(s + p)⊗t₁ᵤ pseudo-Jahn–Teller model with anharmonicity: lowest level of a sector

A level |s⟩ (σz = −1) and three degenerate levels |i⟩ (σz = +1) are mixed by three degenerate vibrations aᵢ. Their number of quanta, N = Σaᵢ†aᵢ, has no cut-off, and in units of one quantum
H = N + 2.5σz + 0.25N(N − 1) + 0.2Σᵢ(|s⟩⟨i| + |i⟩⟨s|)(aᵢ + aᵢ†).
Enclose the lowest energy E among the states that H connects to |s⟩ with no quanta.

Bounds and percentage ranges are rounded outwards (lower ends down, upper ends up). Gaps, misses and percentage errors come from the printed numbers.

Rotations and reflections leave one state for each N: (Σaᵢ†²)ʲ on the starting state for N = 2j, and Σaᵢ†|i⟩⟨s| on that for N = 2j+1. Raising an |s⟩ state gives Σaᵢaᵢ† = N + 3 as the squared norm, and lowering it gives N. In this chain d(n) = ⟨n|H|n⟩ and β(n) = ⟨n−1|H|n⟩², counting sites from 0.
d(2j) = 2j − 2.5 + 0.25(2j)(2j−1) = j² + 1.5j − 2.5, β(2j) = 0.04(2j).
d(2j+1) = (2j+1) + 2.5 + 0.25(2j+1)(2j) = j² + 2.5j + 3.5, β(2j+1) = 0.04(2j+3).
Thus d = −2.5, 3.5, 0, 7, 4.5, 12.5, 11, 20, … and β = 0, 0.12, 0.08, 0.2, 0.16, 0.28, 0.24, 0.36, ….

For any weight q > 0, a link can lower the energy by at most qψ(n)² + (β/q)ψ(n−1)², by a completed square. So H ≥ diag R, with R(n) = d(n) − q(n) − β(n+1)/q(n+1) and q(0) = 0. The weights q(2j) = 2j and q(2j+1) = 1.6(2j+3) give
R(2j) = j² + 1.5j − 2.5 − 2j − 0.025 = j² − 0.5j − 2.525,
R(2j+1) = j² + 2.5j + 3.5 − 1.6(2j+3) − 0.04 = j² − 0.7j − 1.34.
So R = −2.525, −1.34, −2.025, −1.04, 0.475, … and E ≥ R(0) = −2.525.

Now keep sites 0 to 3 exact. For the tail, q(2j) = 2j and q(2j+1) = 2j+3 give
R(2j) = j² + 1.5j − 2.5 − 2j − 0.04 = j² − 0.5j − 2.54,
R(2j+1) = j² + 2.5j + 3.5 − (2j+3) − 0.04 = j² + 0.5j + 0.46.
Beyond site 3, R(n) ≥ R(4) = 0.46 ≥ x = −2.5202, so there the pivots of H − x, eliminated inwards by p(n) = d(n) − x − β(n+1)/p(n+1), are at least q(n). From q(4) = 4, rounding down:
p(3): 9.5202 − 0.16/4 → 9.4802
p(2): 2.5202 − 0.2/9.4802 → 2.4991
p(1): 6.0202 − 0.08/2.4991 → 5.9881
p(0): 0.0202 − 0.12/5.9881 → 0.0001
All are positive, so E ≥ −2.5202. The state ψ = (100, −6, 1) has Σψ² = 10037 and Σdψ² = −25000 + 126 = −24874, and the links subtract 2(600√0.12 + 6√0.08) ≥ 419, so ⟨H⟩ ≤ (−24874 − 419)/10037 ≤ −2.5199.

The coupling lowers the level by S = d(0) − E ≈ 0.0200. Each row is a separate certificate, whose pivots keep more digits than the worked ones.
last site kept | lower (pivots) | upper (chain cut there) | gap/S | time
1 | −2.52007 | −2.51993 | 0.0070 | 3 ms
2 | −2.5200409 | −2.5200390 | 9.5e-5 | 3 ms
3 | −2.5200399917 | −2.5200399878 | 2.0e-7 | 3 ms

The bound −2.525 misses by 25% of S, of which 80% is ⟨R⟩ − R(0) and 20% the dropped squares. Uncertified, ⟨N⟩ ≈ 0.00342 and ⟨σz⟩ ≈ −0.993.

Second-order perturbation theory about site 0 gives −2.5 − 0.12/6 ≈ −2.520000, which is too high by 0.20% of S. Fourth order adds (0.12/6²)(0.12/6 − 0.08/2.5) ≈ −0.000040, and the sum, −2.520040, is too low by 4.1e-5% to 6.1e-5% of S.

With the couplings scaled by λ, new round weights, and the miss and S taken from each row's upper bound:
λ | bound from the least R | E | its miss/S
0.25 | −2.502000 | [−2.501251, −2.501250] | 60%
0.5 | −2.50625 | [−2.50501, −2.50500] | 25%
1.5 | −2.5563 | [−2.5453, −2.5452] | 25%
2 | −2.6000 | [−2.5807, −2.5806] | 24%
3 | −2.7250 | [−2.6833, −2.6832] | 23%